Raising a 2-RDM bound without knowing the answer: 6 electrons in 7 orbitals of the molecule [CH3][CaH]

The molecule CH₄Ca (SMILES [CH3][CaH]). Bond lengths in Å: C–Ca 2.31; C–H3, C–H4 1.10. We keep 6 electrons in 7 delocalized RHF/def2-SVP orbitals, named by their main parts, and freeze the other 24. Filled in the mean field: 1 = σ(C–H3) + σ(C–H4) + σ(C–Ca), 2 = σ(C–H3) − σ(C–H4), 3 = σ(C–Ca). Empty: 4 = p(Ca), 5 = σ*(C–Ca), 6 = σ*(C–H3) − σ*(C–H4), 7 = σ*(C–H3) + σ*(C–H4).

H = Σ h_pq E_pq + ½ Σ (pq|rs)(E_pq E_rs − δ_qr E_ps), where E_pq = a_p†a_q + b_p†b_q, and a and b annihilate up and down electrons. Our bounds are for this finite model, defined by these rounded integrals, with h_pq = h_qp, (pq|rs) = (qp|rs) = (rs|pq) and all others zero. Repulsion integrals under 15 were replaced by their mean field. All energies are in millihartree.
h11 = −3005, h22 = −2658, h33 = −2425, h44 = −999, h55 = −1306, h66 = −2029, h77 = −1960, h13 = 11, h15 = −223, h17 = −302, h24 = −151, h26 = −264, h35 = −284, h37 = 157, h57 = −211
(11|11) = 568, (11|22) = 507, (11|33) = 442, (11|44) = 184, (11|55) = 259, (11|66) = 504, (11|77) = 534, (22|22) = 502, (22|33) = 411, (22|44) = 179, (22|55) = 248, (22|66) = 503, (22|77) = 493, (33|33) = 486, (33|44) = 198, (33|55) = 285, (33|66) = 442, (33|77) = 418, (44|44) = 241, (44|55) = 205, (44|66) = 178, (44|77) = 176, (55|55) = 247, (55|66) = 260, (55|77) = 246, (66|66) = 544, (66|77) = 506, (77|77) = 556
(12|12) = 137, (13|13) = 63, (15|15) = 19, (16|16) = 49, (17|17) = 90, (23|23) = 24, (26|26) = 108, (27|27) = 65, (35|35) = 32, (36|36) = 33, (37|37) = 37, (45|45) = 23, (67|67) = 95
(11|13) = −22, (11|15) = 52, (11|17) = 71, (11|24) = 36, (11|26) = 28, (11|35) = 61, (11|37) = −27, (11|57) = 54, (22|13) = −24, (22|15) = 37, (22|17) = 25, (22|24) = 36, (22|26) = 27, (22|35) = 52, (22|37) = −21, (22|57) = 44, (33|13) = 39, (33|15) = 48, (33|17) = 62, (33|24) = 21, (33|26) = 80, (33|35) = 58, (33|37) = −44, (33|57) = 22, (44|13) = 17, (55|13) = 28, (55|15) = 18, (55|17) = 23, (55|26) = 36, (66|15) = 46, (66|17) = 34, (66|24) = 37, (66|26) = 56, (66|35) = 65, (66|37) = −31, (66|57) = 42, (77|13) = −47, (77|15) = 41, (77|17) = 60, (77|24) = 37, (77|35) = 57, (77|37) = −39, (77|57) = 51
(12|16) = −22, (12|23) = −20, (12|27) = −58, (12|36) = 48, (12|45) = 16, (12|56) = 28, (12|67) = 98, (13|26) = 37, (15|17) = 27, (15|26) = 28, (15|35) = 17, (16|23) = 22, (16|27) = 45, (16|67) = −37, (17|26) = 66, (17|35) = 15, (17|37) = −38, (23|27) = 17, (23|67) = −27, (26|35) = 19, (26|37) = −39, (26|46) = 15, (27|36) = −27, (27|67) = −60, (36|56) = 15, (36|67) = 32, (56|67) = 20

We want a good lower bound on the energy E of the lowest singlet, and will compare with a trial state only at the end. The variational 2-RDM (two-electron reduced density matrix) lower bound, or bootstrap, is a semidefinite program. Its unknowns are the one- and two-body moments (expectation values), and it minimizes ⟨H⟩ under conditions that the true state meets. The moments that it finds, the minimizer, need not be those of any state. They can be taken real, and averaged over spin rotations and the changes of orbitals' signs that leave H unchanged. We start with the sum rules ⟨N⟩ = 6, ⟨E_pq N⟩ = 6⟨E_pq⟩ and ⟨S²⟩ = 0, and with ⟨O†O⟩ ≥ 0 for every O that removes two electrons (the P condition), adds two (Q) or moves one (G). At each step we try further conditions, going on to larger ones, up to a limit, if none gains much. We shortlist them by their results, and from that list keep the cheapest that gains at least two thirds as much as the best.

For orbital 1, say, n1 = E11, m1 = 2 − n1, S1 is its spin, and z1, s1 and d1 project on zero, single and double occupation. Numbers are computed in floating point unless they are called proved. Proved bounds are rounded outwards. Unproved energies and gains can be off by 1 in their last digit, as we round them so that they add up. Working uses the printed numbers, an expectation value given without working uses the unrounded moments, and a 0 may be a small number rounded.

Step 1. P, Q and G give −9667.562. We show a few of the moments, rounded, in units of 10⁻⁴.
moment | meaning | minimizer
m2 | holes in orbital 2 | 224
n6 | electrons in orbital 6 | 219
n7 | electrons in orbital 7 | 179
m2n6 | holes in orbital 2 times electrons in orbital 6 | 348
m1n7 | holes in orbital 1 times electrons in orbital 7 | 219
m3n5 | holes in σ(C–Ca) times electrons in σ*(C–Ca) | 201
S6·S7 | spin correlation of orbital 6 and orbital 7 | −43
S1·S2 | spin correlation of orbital 1 and orbital 2 | −24
S2·S6 | spin correlation of orbital 2 and orbital 6 | −20
E62² | a pair from orbital 2 to orbital 6 | −1372
E53² | a pair from σ(C–Ca) to σ*(C–Ca) | −1203
E71² | a pair from orbital 1 to orbital 7 | −950

Erdahl's T1 condition is ⟨O†O + OO†⟩ ≥ 0 for any sum O of products of three annihilators. The three-body terms cancel. T2 is like T1, but for products of a creator followed by two annihilators. The negative eigenvalues of the whole T1 matrix, over spin orbitals, add up to −1142 in those units, with most weight on products of the orbitals 356 (7%), 127 (6%), 135 (5%) and 226 (4%). Those of T2 add up to −5894, led by 2†35 (3%), 5†26 (2%), 2†36 (2%) and 6†35 (2%).

To find the numbered tests, we scan thousands of simple inequalities at the minimizer, and pick a few that it breaks, favouring short ones with a large estimated gain.

(1) An odd number of electrons in orbital 6 leaves a net spin. With Y = n6 − 1 and T = S6 + 2 S7, Y + 2Tz is odd, so its square is at least 1, and averaging over rotations gives 3Y² + 4T² ≥ 3.
⟨Y²⟩ = ⟨1 − n6 + 2 d6⟩ = 10000 − 219 + 2(73) = 9927
⟨T²⟩ = ⟨¾ s6 + 3 s7 + 4 S6·S7⟩ = ¾(74) + 3(52) + 4(−43) = 39.5
⟨3Y² + 4T² − 3⟩ = 3(9927) + 4(39.5) − 30000 = −61, which is impossible.

(2) W = 8 S6·S7 + 3 S5·S7 vanishes unless orbital 7 has an unpaired electron. If only orbital 6 has one too, W ≥ −6, and if only 5 has, W ≥ −9/4. If both have, W is 11/4 in the quartet and −25/4 or ¾ in the doublets. So W ≥ −(25/4) s7.
⟨(25/4) s7 + 8 S6·S7 + 3 S5·S7⟩ = (25/4)(52) + 8(−43) + 3(−9) = −46, which is impossible.

Braces limit O to some orbitals. Three sets in braces give the orbitals for each of O's three factors. Doublet or quartet limits O to that spin. We can ask that a few orbitals have a positive reduced density matrix, with only the electron numbers and spins that the other orbitals can complete. Its higher moments are new unknowns, shared with any other condition on those orbitals. Occupation probabilities are only the diagonal of a density matrix: each pattern of up and down electrons on the orbitals gets a nonnegative probability.
A condition's cost is its number of Lagrange multipliers: one for an equation or inequality, and r(r + 1)/2 for each spin block with r rows, which makes 3724 for P, Q and G. Its least eigenvalue is that of its matrix at the current minimizer, in the moments' units, with a row for each distinct product of operators. Its gain is the rise in the bound when we add it and solve again. A density matrix has a row for each allowed state. Higher moments are chosen to make the least eigenvalue as large as possible, even where kept conditions share them.
To search for good orbitals for a type of condition, we estimate the gains of many choices, solve with up to three of the most promising, and list the best. Other candidates may just take the orbitals of a numbered test. In all we solve with 19 conditions, and list 9.
condition | cost | least eigenvalue | gain
(2) alone | 1 | – | 0.031
density matrix of {6,7} | 15 | −0.58 | 0.010
occupation probabilities of {2,6,7} | 36 | −0.15 | 0.020
(1) for every choice of orbitals | 42 | – | 0.010
quartet T2 on {2,6,7} | 45 | −8.9 | 0.166
T2 on {1,3}†{5}{1,3} | 46 | −6.1 | 0.078
T1 on {1,3}{6,7}{1,2,3} | 157 | −19 | 0.766
(2) for every choice of orbitals | 210 | – | 0.031
density matrices of {1,3,5} and {2,3,5} | 210 | −3.2 | 0.510
We keep T1 on {1,3}{6,7}{1,2,3}, and the bound rises to −9666.796.

Step 2. From here on we mostly pick moments that have changed a lot, or that a test below depends on.
moment | meaning | last minimizer | minimizer
z1 | orbital 1 empty | 60 | 47
n5n7 | electrons in σ*(C–Ca) times electrons in orbital 7 | 71 | 90
n6n7 | electrons in orbital 6 times electrons in orbital 7 | 146 | 133
S1·S2 | spin correlation of orbital 1 and orbital 2 | −24 | −33
E71E62 | electrons from orbital 1 to orbital 7 and from orbital 2 to orbital 6 | −729 | −773

The negative eigenvalues of T1 add up to −1049, led by 135 (7%), 267 (6%), 125 (5%) and 226 (4%). Those of T2 add up to −5558, led by 6†35 (3%), 6†15 (2%), 6†25 (2%) and 2†35 (2%).

(3) An odd number of electrons in orbitals 2, 6 and 7 leaves a net spin. With Y = m2 − n6 − n7 + 1 and T = S2 + S6 + S7, Y + 2Tz is odd, so 3Y² + 4T² ≥ 3.
⟨Y²⟩ = ⟨1 + 3 m2 − n6 − n7 + 2 z2 + 2 d6 + 2 d7 − 2 m2n6 − 2 m2n7 + 2 n6n7⟩ = 10000 + 3(219) − 220 − 178 + 2(68) + 2(68) + 2(56) − 2(337) − 2(180) + 2(133) = 9875
⟨T²⟩ = ⟨¾ s2 + ¾ s6 + ¾ s7 + 2 S2·S6 + 2 S2·S7 + 2 S6·S7⟩ = ¾(84) + ¾(83) + ¾(66) + 2(−25) + 2(9) + 2(−50) ≈ 43
⟨3Y² + 4T² − 3⟩ = 3(9875) + 4(43) − 30000 = −203, which is impossible.

(4) This tests the amplitude for moving an electron from orbital 1 to σ(C–Ca) with the T2 operators u = E73a5, v = E71a5 and w = E15a5, writing (u,v) for ⟨u†v + vu†⟩.
(u,u) = ⟨n5 − ½ m3n5 + ½ m3n7 − ½ n5n7 − 2 S3·S7⟩ = 122 − ½(198) + ½(143) − ½(90) − 2(3) = 43.5
(v,v) = ⟨n5 − ½ m1n5 + ½ m1n7 − ½ n5n7 − 2 S1·S7⟩ = 122 − ½(130) + ½(202) − ½(90) − 2(−5) = 123
(w,w) = ⟨1 − ½ m1 − n5 + d5 + ½ m1n5⟩ = 10000 − ½(154) − 122 + 48 + ½(130) = 9914
(u,v) = ⟨½ E31n5 + E71E37⟩ = ½(−41) + (−59) = −79.5
(u,w) = ⟨½ E51E73⟩ = ½(−400) = −200
(v,w) = ⟨½ E51E71⟩ = ½(−446) = −223
For O = 20u + 13v + w, (O,O) = 400(43.5) + 169(123) + 9914 + 520(−79.5) + 40(−200) + 26(−223) = −7037, which is impossible.

T2′ extends T2 by letting each of its two squares add its own single annihilators, on any of the same orbitals, to O.
We solve with 19 conditions, and list 9.
condition | cost | least eigenvalue | gain
(3) alone | 1 | – | 0.076
(3) for every choice of orbitals | 35 | – | 0.076
occupation probabilities of {1,3,5} | 36 | −0.37 | 0.029
T2 on {1,7}†{5}{1,3,5} | 65 | −12 | 0.073
T2′ on {6,7} | 81 | −0.23 | 0.000
density matrix of {1,3,5} | 105 | −1.4 | 0.351
density matrices of {1,3,5}, {2,3,5} and {2,5,6} | 315 | −3.1 | 0.533
T2 on {6,7}†{6,7}{1,2,3} | 378 | −13 | 0.506
T1 on {1,6}{3,6,7}{1,2,6,7} | 423 | −15 | 0.552
We keep the density matrices of {1,3,5}, {2,3,5} and {2,5,6}, and the bound rises to −9666.263.

Step 3.
moment | meaning | last minimizer | minimizer
m1n4 | holes in orbital 1 times electrons in p(Ca) | 16 | 39
m2m3 | holes in orbital 2 times holes in σ(C–Ca) | 166 | 124
n4n6 | electrons in p(Ca) times electrons in orbital 6 | 16 | 40
n5n6 | electrons in σ*(C–Ca) times electrons in orbital 6 | 139 | 83
E51E53 | electrons from orbital 1 to σ*(C–Ca) and from σ(C–Ca) to σ*(C–Ca) | −158 | −334

The negative eigenvalues of T1 add up to −827, led by 267 (7%), 167 (6%), 156 (5%) and 135 (5%). Those of T2 add up to −4126, led by 2†17 (2%), 6†35 (2%), 7†35 (2%) and 2†16 (2%).

(5) This tests the amplitude for moving a pair from orbital 6 to orbital 7 with the T2′ operators u = n6a7, v = m2a7, w = E76a6 and x = n4a7.
(u,u) = ⟨n6 + 2 d6⟩ = 216 + 2(68) = 352
(v,v) = ⟨m2 + 2 z2⟩ = 216 + 2(69) = 354
(w,w) = ⟨½ n7 + d6 − ½ n6n7⟩ = ½(176) + 68 − ½(117) = 97.5
(x,x) = ⟨n4 + 2 d4⟩ = 22 + 2(1) = 24
(u,v) = ⟨m2n6⟩ = 323
(u,w) = ⟨−E76²⟩ = −81
(u,x) = ⟨n4n6⟩ = 40
(v,w) = 0
(v,x) = ⟨m2n4⟩ = 26
(w,x) = 0
For O = 8u − 7v + 6w − 3x, (O,O) = 64(352) + 49(354) + 36(97.5) + 9(24) − 112(323) + 96(−81) − 48(40) − 84(0) + 42(26) − 36(0) = −1180, which is impossible.

(6) An odd number of electrons in orbital 1, σ(C–Ca) and σ*(C–Ca) leaves a net spin. With Y = m1 + m3 − 2 n4 − n5 − 1 and T = S1 + S3 + S5, Y + 2Tz is odd, so 3Y² + 4T² ≥ 3.
⟨Y²⟩ = ⟨1 − m1 − m3 + 8 n4 + 3 n5 + 2 z1 + 2 z3 + 8 d4 + 2 d5 + 2 m1m3 − 4 m1n4 − 2 m1n5 − 4 m3n4 − 2 m3n5 + 4 n4n5⟩ = 10000 − 154 − 163 + 8(22) + 3(118) + 2(49) + 2(52) + 8(1) + 2(42) + 2(92) − 4(39) − 2(107) − 4(31) − 2(178) + 4(9) = 9877
⟨T²⟩ = ⟨¾ s1 + ¾ s3 + ¾ s5 + 2 S1·S3 + 2 S1·S5 + 2 S3·S5⟩ = ¾(56) + ¾(59) + ¾(34) + 2(−11) + 2(−8) + 2(−14) ≈ 46
⟨3Y² + 4T² − 3⟩ = 3(9877) + 4(46) − 30000 = −185, which is impossible.

We solve with 15 conditions, and list 9.
condition | cost | least eigenvalue | gain
(6) alone | 1 | – | 0.031
(5) alone | 1 | – | 0.017
(5) with any coefficients | 10 | −8.2 | 0.018
density matrices of {1,5,7} and {2,6,7} | 210 | −1.0 | 0.188
quartet T2 on {1,2,6,7} | 300 | −7.0 | 0.270
T1 on {1,6}{3,6,7}{1,2,6,7} | 423 | −14 | 0.536
T1 on {1,2,3,7}{1,2,6,7}{1,2,6,7} | 721 | −20 | 1.000
T2 on {5,6,7}†{6,7}{1,2,3} | 837 | −13 | 0.565
T1 on {1,2,3,6,7} | 875 | −22 | 1.159
We keep T1 on {1,2,3,7}{1,2,6,7}{1,2,6,7}, and the bound rises to −9665.263.

Step 4.
moment | meaning | last minimizer | minimizer
m1m2 | holes in orbital 1 times holes in orbital 2 | 137 | 95
m1n6 | holes in orbital 1 times electrons in orbital 6 | 134 | 104
n5n7 | electrons in σ*(C–Ca) times electrons in orbital 7 | 86 | 64
E12E76 | electrons from orbital 2 to orbital 1 and from orbital 6 to orbital 7 | −60 | −73
E51E73 | electrons from orbital 1 to σ*(C–Ca) and from σ(C–Ca) to orbital 7 | −320 | −235

The negative eigenvalues of T1 add up to −524, led by 156 (7%), 167 (5%), 235 (5%) and 237 (4%). Those of T2 add up to −2764, led by 6†35 (2%), 2†17 (2%), 6†26 (2%) and 3†16 (2%).

We solve with 19 conditions, and list 9.
condition | cost | least eigenvalue | gain
density matrix of {3,5,7} | 105 | −0.51 | 0.028
quartet T2 on {1,3,5,7} | 300 | −6.4 | 0.092
density matrices of {1,5,7}, {2,6,7} and {3,5,7} | 315 | −0.66 | 0.058
T1 on {6,7}{1,2,3}{5,6,7} | 345 | −10 | 0.100
T2′ on {2,6,7} | 606 | −0.85 | 0.009
T1 on {1,2,3,6,7} | 875 | −3.8 | 0.159
density matrices of {1,3,5,7} and {1,5,6,7} | 1804 | −0.44 | 0.565
T1 on {1,2,3,5,6,7} | 2695 | −22 | 1.236
quartet T2 on {2,3,5,6,7}†{1,3,5,6,7}{2,3,5,6,7} | 2850 | −17 | 1.002
The last addition has cut the gain of T1 on {1,2,3,6,7} from 1.159 to 0.159. We keep T1 on {1,2,3,5,6,7}, and the bound rises to −9664.027.

Step 5.
moment | meaning | last minimizer | minimizer
m1m3 | holes in orbital 1 times holes in σ(C–Ca) | 84 | 37
m2m3 | holes in orbital 2 times holes in σ(C–Ca) | 117 | 64
n5n7 | electrons in σ*(C–Ca) times electrons in orbital 7 | 64 | 16
E62² | a pair from orbital 2 to orbital 6 | −1328 | −1371
E73² | a pair from σ(C–Ca) to orbital 7 | −401 | −470

The negative eigenvalues of T1 add up to −81, led by 127 (10%), 147 (8%), 124 (7%) and 237 (6%). Those of T2 add up to −639, led by 2†17 (2%), 7†14 (2%), 6†14 (2%) and 6†27 (2%).

We solve with 16 conditions, and list 9.
condition | cost | least eigenvalue | gain
occupation probabilities of {2,4,6} | 36 | 0.01 | 0.000
T1 on {2,4}{5,6,7}{1,2,3,4} | 786 | −3.5 | 0.014
density matrix of {1,5,6,7} | 902 | −0.05 | 0.054
quartet T2 on {2,3,5,6,7}†{1,3,5,6,7}{2,3,5,6,7} | 2850 | −3.5 | 0.214
T2′ on {1,5,6,7} | 2928 | −1.1 | 0.011
all of T1 | 6958 | −5.0 | 0.180
T2 on {1,2,3,5,6,7}†{2,6,7}{1,2,3,6} | 8745 | −4.3 | 0.134
T2′ on {1,2,3,6,7} | 10455 | −5.1 | 0.187
quartet T2 | 10878 | −5.0 | 0.390
We keep quartet T2, and the bound rises to −9663.637.

We stop here, as the conditions' gains have become small next to their total so far.

How much is still missing? The bound has risen by 3.925, while the sum of T2's negative eigenvalues, in units of 10⁻⁴, has gone from −5894 to −59. But that sum can't see what T2 itself misses, so a small one doesn't mean a small gap. To know, we need an upper bound.
A configuration lists the number of electrons in each orbital. The upper bound comes from a trial state, here the lowest singlet eigenvector, at −9663.201. Its main configurations, with their weights rounded down, are 2220000 97.7%, 2020020 0.44%, 1120011 0.43%, 2110011 0.20%, 2200200 0.18%, 0220002 0.17%. So the gap was 4.361 and is now 0.436, with 90% of it closed.

These five additions cost 14766. Leaving out each addition in turn would lose 0.000, 0.000, 0.000, 0.152 and 0.390. So T1 on {1,2,3,7}{1,2,6,7}{1,2,6,7}, for one, could now be dropped. For comparison, P, Q and G would leave 0.652 with all of T1 at a cost of 6958, or 0.046 with all of T2′ at a cost of 74781.

For the conditions that we kept, the Lagrange multipliers write H as a constant plus terms with nonnegative expectation values (a sum-of-squares certificate, too long to print). Rounding them and the trial state, checking in exact arithmetic and rounding the result outwards proves −9663.638 ≤ E ≤ −9663.201.
Evaluating the certificate in the trial state shows where the remaining gap is, rounded so as to add up: 0.035 in P, 0.013 in Q, 0.151 in G, 0.080 in T1 on {1,2,3,5,6,7} and 0.157 in quartet T2. The other conditions have under 0.001 each.